Ising sawtooth chain, with J₁, J₂, J₃, J₄, J₅ and h

Each cell of an infinite sawtooth chain has spins a and b, each ±1. A prime marks a spin of the previous cell, and a double prime one of the cell before that. The energy is the sum over cells of w = J₁aa′ + J₂(ab + ab′) + J₃bb′ + J₄aa″ + J₅aa′b′ − h(a + b). Bound the least energy per cell, E₀, over all sequences, for (J₁, J₂, J₃, J₄, J₅, h) = (1, 3, 1, 4, −2, 1), (4, 4, −2, 2, −2, 1) and (4, 4, −3, 3, −3, 7).

Write a cell (a, b) as U = ++, X = +−, Y = −+ or D = −−. A sequence is a walk v → v′ on 16 states, the last two cells, and w(x) is the cost of appending x. For any function u, u(v′) − u(v) telescopes, so E₀ ≥ min [w + u(v′) − u(v)] over all steps. Any cycle's mean cost is an upper bound, and the best u reaches the minimum mean cycle.

For (1, 3, 1, 4, −2, 1), no step is cheaper than appending X to YD, so E₀ ≥ −1 − 6 + 1 − 4 − 2 = −12. Let fₖ(v) = min [w + fₖ₋₁(v′)], with f₀ = 0, be the least cost of k steps from v.

v | w(U) | w(X) | w(Y) | w(D) | f₁ | f₂ | f₃ | f₄
UU | 8 | 2 | −8 | −2 | −8 | −18 | −24 | −30
UX | 4 | 2 | −8 | 2 | −8 | −18 | −24 | −30
UY | 10 | 4 | −10 | −4 | −10 | −16 | −22 | −30
UD | −2 | −4 | −2 | 8 | −4 | −10 | −18 | −28
XU | 8 | 2 | −8 | −2 | −8 | −18 | −24 | −30
XX | 4 | 2 | −8 | 2 | −8 | −18 | −24 | −30
XY | 10 | 4 | −10 | −4 | −10 | −16 | −22 | −30
XD | −2 | −4 | −2 | 8 | −4 | −10 | −18 | −28
YU | 0 | −6 | 0 | 6 | −6 | −14 | −24 | −30
YX | −4 | −6 | 0 | 10 | −6 | −14 | −24 | −30
YY | 2 | −4 | −2 | 4 | −4 | −10 | −18 | −28
YD | −10 | −12 | 6 | 16 | −12 | −18 | −26 | −36
DU | 0 | −6 | 0 | 6 | −6 | −14 | −24 | −30
DX | −4 | −6 | 0 | 10 | −6 | −14 | −24 | −30
DY | 2 | −4 | −2 | 4 | −4 | −10 | −18 | −28
DD | −10 | −12 | 6 | 16 | −12 | −18 | −26 | −36

Cutting the walk into free pieces of k steps gives E₀ ≥ min fₖ/k = −12, −9, −26/3, −9. Karp's algorithm finds the cycle (XXYD), which gives E₀ ≤ −15/2, leaving gaps of 19%, 6.4%, 5.0%, 6.4%. Gaps are relative to the full range of the energy per cell, from the minimum to the maximum mean cycle, 47/2. Take u = min [fₖ + (15/2)k] over k = 0 to 4. Then no excess Δ = w + u(v′) − u(v) + 15/2 is negative:

v | u | Δ(U) | Δ(X) | Δ(Y) | Δ(D)
UU | −3 | 31/2 | 19/2 | 0 | 17/2
UX | −3 | 23/2 | 19/2 | 0 | 25/2
UY | −5/2 | 37/2 | 25/2 | 0 | 0
UD | 0 | 4 | 2 | 11/2 | 19/2
XU | −3 | 31/2 | 19/2 | 0 | 17/2
XX | −3 | 23/2 | 19/2 | 0 | 25/2
XY | −5/2 | 37/2 | 25/2 | 0 | 0
XD | 0 | 4 | 2 | 11/2 | 19/2
YU | −3/2 | 6 | 0 | 13/2 | 15
YX | −3/2 | 2 | 0 | 13/2 | 19
YY | 0 | 8 | 2 | 11/2 | 11/2
YD | −6 | 2 | 0 | 39/2 | 47/2
DU | −3/2 | 6 | 0 | 13/2 | 15
DX | −3/2 | 2 | 0 | 13/2 | 19
DY | 0 | 8 | 2 | 11/2 | 11/2
DD | −6 | 2 | 0 | 39/2 | 47/2

Δ vanishes along YD → DX → XX → XY → YD, which repeats (XXYD), so E₀ = (J₅ + h − 2J₂ − 2J₄)/2 = −15/2. No other cycle ties. A cheapest fault, …(XXYD) UXYD (XXYD)…, pays 2 on YD → DU. Now vary h ≥ 0 alone. As E₀ is concave, certificates at the crossings and limits (not shown) prove the whole table.

a ground state | E₀ | range
(XXYD) | (h − 16)/2 | 0 ≤ h ≤ 2
(UYYX) | (−12 − h)/2 | 2 ≤ h ≤ 6
(UUYY) | −3 − h | 6 ≤ h ≤ 13
(U) | 10 − 2h | h ≥ 13

For (4, 4, −2, 2, −2, 1), no step is cheaper than appending X to YD, so E₀ ≥ −4 − 8 − 2 − 2 − 2 = −18.

v | w(U) | w(X) | w(Y) | w(D) | f₁ | f₂ | f₃ | f₄
UU | 8 | 6 | −14 | 0 | −14 | −24 | −30 | −36
UX | 8 | −2 | −6 | 0 | −6 | −16 | −22 | −28
UY | 4 | 2 | −10 | 4 | −10 | −16 | −22 | −30
UD | −4 | −14 | 6 | 12 | −14 | −20 | −26 | −36
XU | 8 | 6 | −14 | 0 | −14 | −24 | −30 | −36
XX | 8 | −2 | −6 | 0 | −6 | −16 | −22 | −28
XY | 4 | 2 | −10 | 4 | −10 | −16 | −22 | −30
XD | −4 | −14 | 6 | 12 | −14 | −20 | −26 | −36
YU | 4 | 2 | −10 | 4 | −10 | −20 | −26 | −32
YX | 4 | −6 | −2 | 4 | −6 | −12 | −22 | −28
YY | 0 | −2 | −6 | 8 | −6 | −12 | −20 | −26
YD | −8 | −18 | 10 | 16 | −18 | −24 | −30 | −40
DU | 4 | 2 | −10 | 4 | −10 | −20 | −26 | −32
DX | 4 | −6 | −2 | 4 | −6 | −12 | −22 | −28
DY | 0 | −2 | −6 | 8 | −6 | −12 | −20 | −26
DD | −8 | −18 | 10 | 16 | −18 | −24 | −30 | −40

So E₀ ≥ min fₖ/k = −18, −12, −10, −10. Karp's algorithm finds the cycle (UYY), which gives E₀ ≤ −20/3, leaving gaps of 50%, 24%, 15%, 15%. Gaps are relative to the full range, 68/3. Take u = min [fₖ + (20/3)k] over k = 0 to 4. Then no excess Δ = w + u(v′) − u(v) + 20/3 is negative:

v | u | Δ(U) | Δ(X) | Δ(Y) | Δ(D)
UU | −32/3 | 44/3 | 62/3 | 0 | 8
UX | −8/3 | 20/3 | 14/3 | 0 | 0
UY | −10/3 | 22/3 | 10 | 0 | 2/3
UD | −28/3 | 16/3 | 0 | 22 | 44/3
XU | −32/3 | 44/3 | 62/3 | 0 | 8
XX | −8/3 | 20/3 | 14/3 | 0 | 0
XY | −10/3 | 22/3 | 10 | 0 | 2/3
XD | −28/3 | 16/3 | 0 | 22 | 44/3
YU | −20/3 | 20/3 | 38/3 | 0 | 8
YX | −2 | 2 | 0 | 10/3 | 10/3
YY | 0 | 0 | 8/3 | 2/3 | 4/3
YD | −40/3 | 16/3 | 0 | 30 | 68/3
DU | −20/3 | 20/3 | 38/3 | 0 | 8
DX | −2 | 2 | 0 | 10/3 | 10/3
DY | 0 | 0 | 8/3 | 2/3 | 4/3
DD | −40/3 | 16/3 | 0 | 30 | 68/3

Δ vanishes along YY → YU → UY → YY, which repeats (UYY), so E₀ = (3J₃ − J₁ − 2J₂ − J₄ − J₅ − 2h)/3 = −20/3. The only other such cycle, (XXD), shares no state with it, so there is no residual entropy. Now vary h ≥ 0 alone.

a ground state | E₀ | range
(XXD) | (2h − 22)/3 | 0 ≤ h ≤ 1
(UYY) | (−18 − 2h)/3 | 1 ≤ h ≤ 6
(UUYY) | −4 − h | 6 ≤ h ≤ 10
(UUY) | (−2 − 4h)/3 | 10 ≤ h ≤ 16
(U) | 10 − 2h | h ≥ 16

For (4, 4, −3, 3, −3, 7), no step is cheaper than appending U to YD, so E₀ ≥ −4 + 3 − 3 − 3 − 14 = −21.

v | w(U) | w(X) | w(Y) | w(D) | f₁ | f₂ | f₃ | f₄
UU | −5 | 7 | −15 | 13 | −15 | −28 | −41 | −52
UX | −1 | −1 | −7 | 9 | −7 | −20 | −33 | −44
UY | −7 | 5 | −13 | 15 | −13 | −26 | −37 | −52
UD | −15 | −15 | 7 | 23 | −15 | −26 | −41 | −54
XU | −5 | 7 | −15 | 13 | −15 | −28 | −41 | −52
XX | −1 | −1 | −7 | 9 | −7 | −20 | −33 | −44
XY | −7 | 5 | −13 | 15 | −13 | −26 | −37 | −52
XD | −15 | −15 | 7 | 23 | −15 | −26 | −41 | −54
YU | −11 | 1 | −9 | 19 | −11 | −26 | −39 | −52
YX | −7 | −7 | −1 | 15 | −7 | −22 | −35 | −48
YY | −13 | −1 | −7 | 21 | −13 | −24 | −39 | −52
YD | −21 | −21 | 13 | 29 | −21 | −32 | −47 | −60
DU | −11 | 1 | −9 | 19 | −11 | −26 | −39 | −52
DX | −7 | −7 | −1 | 15 | −7 | −22 | −35 | −48
DY | −13 | −1 | −7 | 21 | −13 | −24 | −39 | −52
DD | −21 | −21 | 13 | 29 | −21 | −32 | −47 | −60

So E₀ ≥ min fₖ/k = −21, −16, −47/3, −15. Karp's algorithm finds the cycle (UUYY), which gives E₀ ≤ −13, leaving gaps of 19%, 7.1%, 6.3%, 4.8%. Gaps are relative to the full range, 42. Take u = min [fₖ + 13k] over k = 0 to 4. Then no excess Δ = w + u(v′) − u(v) + 13 is negative:

v | u | Δ(U) | Δ(X) | Δ(Y) | Δ(D)
UU | −2 | 8 | 22 | 0 | 26
UX | 0 | 10 | 12 | 6 | 20
UY | 0 | 6 | 18 | 0 | 20
UD | −2 | 0 | 0 | 22 | 30
XU | −2 | 8 | 22 | 0 | 26
XX | 0 | 10 | 12 | 6 | 20
XY | 0 | 6 | 18 | 0 | 20
XD | −2 | 0 | 0 | 22 | 30
YU | 0 | 0 | 14 | 4 | 30
YX | 0 | 4 | 6 | 12 | 26
YY | 0 | 0 | 12 | 6 | 26
YD | −8 | 0 | 0 | 34 | 42
DU | 0 | 0 | 14 | 4 | 30
DX | 0 | 4 | 6 | 12 | 26
DY | 0 | 0 | 12 | 6 | 26
DD | −8 | 0 | 0 | 34 | 42

Δ vanishes along YY → YU → UU → UY → YY, which repeats (UUYY), so E₀ = J₃ − J₄ − h = −13. No other cycle ties. A cheapest fault, …(UUYY) UYY (UUYY)…, pays 4 on YU → UY. Now vary J₂ alone.

a ground state | E₀ | range
(U) | 2J₂ − 13 | J₂ ≤ −1/2
(UUY) | (2J₂ − 41)/3 | −1/2 ≤ J₂ ≤ 1
(UUYY) | −13 | 1 ≤ J₂ ≤ 6
(UYY) | (−27 − 2J₂)/3 | 6 ≤ J₂ ≤ 15/2
(Y) | 1 − 2J₂ | J₂ ≥ 15/2